Conserved strings in an Ising model with transverse fields on some sites on an open ladder of three rungs

Each site has a spin ½ with Pauli matrices X, Y, Z, and a string is a product of these. Find the lowest eigenvalue E₀, and the next, of
  (a) H = Z₁Z₂ + Z₁Z₃ + Z₂Z₄ + Z₃Z₄ + Z₃Z₅ + Z₄Z₆ + Z₅Z₆ − 2X₂
  (b) H = −3Z₁Z₂ − Z₁Z₃ − 3Z₂Z₄ − Z₃Z₄ − Z₃Z₅ − 3Z₄Z₆ − 3Z₅Z₆ − X₆
  (c) H = 2Z₁Z₂ + 3Z₁Z₃ + 3Z₂Z₄ + 3Z₃Z₄ + 3Z₃Z₅ + 3Z₄Z₆ + 2Z₅Z₆ − 4X₂ − 2X₃

Lower bounds are rounded down. Percentages come from the rounded numbers as printed.

(a) A sum Σ aP of mutually anticommuting strings squares to Σ a², so it is at least −√(Σ a²). Splitting the terms into such groups,
  −2X₂ + Z₁Z₂ ≥ −√(4 + 1) = −√5
  Z₁Z₃ + Z₂Z₄ + Z₃Z₄ + Z₃Z₅ + Z₄Z₆ + Z₅Z₆ ≥ −6 (term by term)
and E₀ ≥ −6 − √5 ≥ −8.2361.

The independent strings q₁ = Z₁Z₃, q₂ = Z₁Z₄, q₃ = Z₃Z₅ and q₄ = Z₄Z₆ commute with each other and with every term, so each can be set to ±1. Since Z₂Z₄ = q₂·Z₁Z₂, Z₁Z₃ = q₁, Z₃Z₄ = q₁q₂, Z₃Z₅ = q₃, Z₄Z₆ = q₄, Z₅Z₆ = q₁q₂q₃q₄,
  H = q₁ + q₁q₂ + q₃ + q₄ + q₁q₂q₃q₄ + (1 + q₂)Z₁Z₂ − 2X₂.
Here Z₁Z₂ and X₂ anticommute. In a sector their sum is traceless, and gives a square root with either sign.

Each row is a sector. Its lowest level is the constant, if any, minus the length of each vector of coefficients.
q₁ q₂ q₃ q₄ | constant | coefficients of Z₁Z₂, X₂ | lowest level
+ + + + | 5 | (2, −2) | 5 − 2√2 ≈ 2.172
+ + + − | 1 | (2, −2) | 1 − 2√2 ≈ −1.828
+ + − + | 1 | (2, −2) | 1 − 2√2 ≈ −1.828
+ + − − | 1 | (2, −2) | 1 − 2√2 ≈ −1.828
+ − + + | 1 | (0, −2) | −1
+ − + − | 1 | (0, −2) | −1
+ − − + | 1 | (0, −2) | −1
+ − − − | −3 | (0, −2) | −5
− + + + | −1 | (2, −2) | −1 − 2√2 ≈ −3.828
− + + − | −1 | (2, −2) | −1 − 2√2 ≈ −3.828
− + − + | −1 | (2, −2) | −1 − 2√2 ≈ −3.828
− + − − | −5 | (2, −2) | −5 − 2√2 ≈ −7.828
− − + + | 3 | (0, −2) | 1
− − + − | −1 | (0, −2) | −3
− − − + | −1 | (0, −2) | −3
− − − − | −1 | (0, −2) | −3

Each choice of the q's and of the roots' signs holds two states. So E₀ = −5 − 2√2 ≈ −7.8284, with two states. The next level is −5, and the gap is 2√2 ≈ 2.8284. The first bound was 5.2% too low.

(b) Grouping the terms,
  −X₆ − 3Z₄Z₆ ≥ −√(1 + 9) = −√10
  −3Z₁Z₂ − Z₁Z₃ − 3Z₂Z₄ − Z₃Z₄ − Z₃Z₅ − 3Z₅Z₆ ≥ −12 (term by term)
and E₀ ≥ −12 − √10 ≥ −15.1623.

The independent strings q₁ = Z₁Z₂, q₂ = Z₁Z₃, q₃ = Z₂Z₄ and q₄ = Z₃Z₅ commute with each other and with every term, so each can be set to ±1. Since Z₅Z₆ = q₁q₂q₃q₄·Z₄Z₆, Z₁Z₂ = q₁, Z₁Z₃ = q₂, Z₂Z₄ = q₃, Z₃Z₄ = q₁q₂q₃, Z₃Z₅ = q₄,
  H = −3q₁ − q₂ − 3q₃ − q₁q₂q₃ − q₄ + (−3 − 3q₁q₂q₃q₄)Z₄Z₆ − X₆.
Here Z₄Z₆ and X₆ anticommute. In a sector their sum is traceless, and gives a square root with either sign.

q₁ q₂ q₃ q₄ | constant | coefficients of Z₄Z₆, X₆ | lowest level
+ + + + | −9 | (−6, −1) | −9 − √37 ≈ −15.083
+ + + − | −7 | (0, −1) | −8
+ + − + | −1 | (0, −1) | −2
+ + − − | 1 | (−6, −1) | 1 − √37 ≈ −5.083
+ − + + | −5 | (0, −1) | −6
+ − + − | −3 | (−6, −1) | −3 − √37 ≈ −9.083
+ − − + | −1 | (−6, −1) | −1 − √37 ≈ −7.083
+ − − − | 1 | (0, −1) | 0
− + + + | −1 | (0, −1) | −2
− + + − | 1 | (−6, −1) | 1 − √37 ≈ −5.083
− + − + | 3 | (−6, −1) | 3 − √37 ≈ −3.083
− + − − | 5 | (0, −1) | 4
− − + + | −1 | (−6, −1) | −1 − √37 ≈ −7.083
− − + − | 1 | (0, −1) | 0
− − − + | 7 | (0, −1) | 6
− − − − | 9 | (−6, −1) | 9 − √37 ≈ 2.917

Each choice of the q's and of the roots' signs holds two states. So E₀ = −9 − √37 ≈ −15.0828, with two states. The next level is −3 − √37, and the gap is 6. The first bound was 0.53% too low.

(c) Grouping the terms,
  −4X₂ + 3Z₂Z₄ ≥ −√(16 + 9) = −5
  −2X₃ + 3Z₁Z₃ ≥ −√(4 + 9) = −√13
  2Z₁Z₂ + 3Z₃Z₄ + 3Z₃Z₅ + 3Z₄Z₆ + 2Z₅Z₆ ≥ −13 (term by term)
and E₀ ≥ −18 − √13 ≥ −21.6056.

The independent strings q₁ = Z₁Z₄, q₂ = Z₁Z₅ and q₃ = Z₄Z₆ commute with each other and with every term, so each can be set to ±1. Since Z₂Z₄ = q₁·Z₁Z₂, Z₃Z₄ = q₁·Z₁Z₃, Z₃Z₅ = q₂·Z₁Z₃, Z₄Z₆ = q₃, Z₅Z₆ = q₁q₂q₃,
  H = 3q₃ + 2q₁q₂q₃ + (2 + 3q₁)Z₁Z₂ − 4X₂ + (3 + 3q₁ + 3q₂)Z₁Z₃ − 2X₃.
Here Z₁Z₂ and X₂ anticommute, and Z₁Z₃ and X₃ anticommute, while the two groups commute. In a sector both groups and their product are traceless, so each gives a square root with either sign.

q₁ q₂ q₃ | constant | coefficients of Z₁Z₂, X₂ | coefficients of Z₁Z₃, X₃ | lowest level
+ + + | 5 | (5, −4) | (9, −2) | 5 − √41 − √85 ≈ −10.623
+ + − | −5 | (5, −4) | (9, −2) | −5 − √41 − √85 ≈ −20.623
+ − + | 1 | (5, −4) | (3, −2) | 1 − √13 − √41 ≈ −9.009
+ − − | −1 | (5, −4) | (3, −2) | −1 − √13 − √41 ≈ −11.009
− + + | 1 | (−1, −4) | (3, −2) | 1 − √13 − √17 ≈ −6.729
− + − | −1 | (−1, −4) | (3, −2) | −1 − √13 − √17 ≈ −8.729
− − + | 5 | (−1, −4) | (−3, −2) | 5 − √13 − √17 ≈ −2.729
− − − | −5 | (−1, −4) | (−3, −2) | −5 − √13 − √17 ≈ −12.729

Each choice of the q's and of the roots' signs holds two states. So E₀ = −5 − √41 − √85 ≈ −20.6227, with two states. The next level is −5 − √13 − √17, and the gap is −√13 − √17 + √41 + √85 ≈ 7.8940. The first bound was 4.8% too low.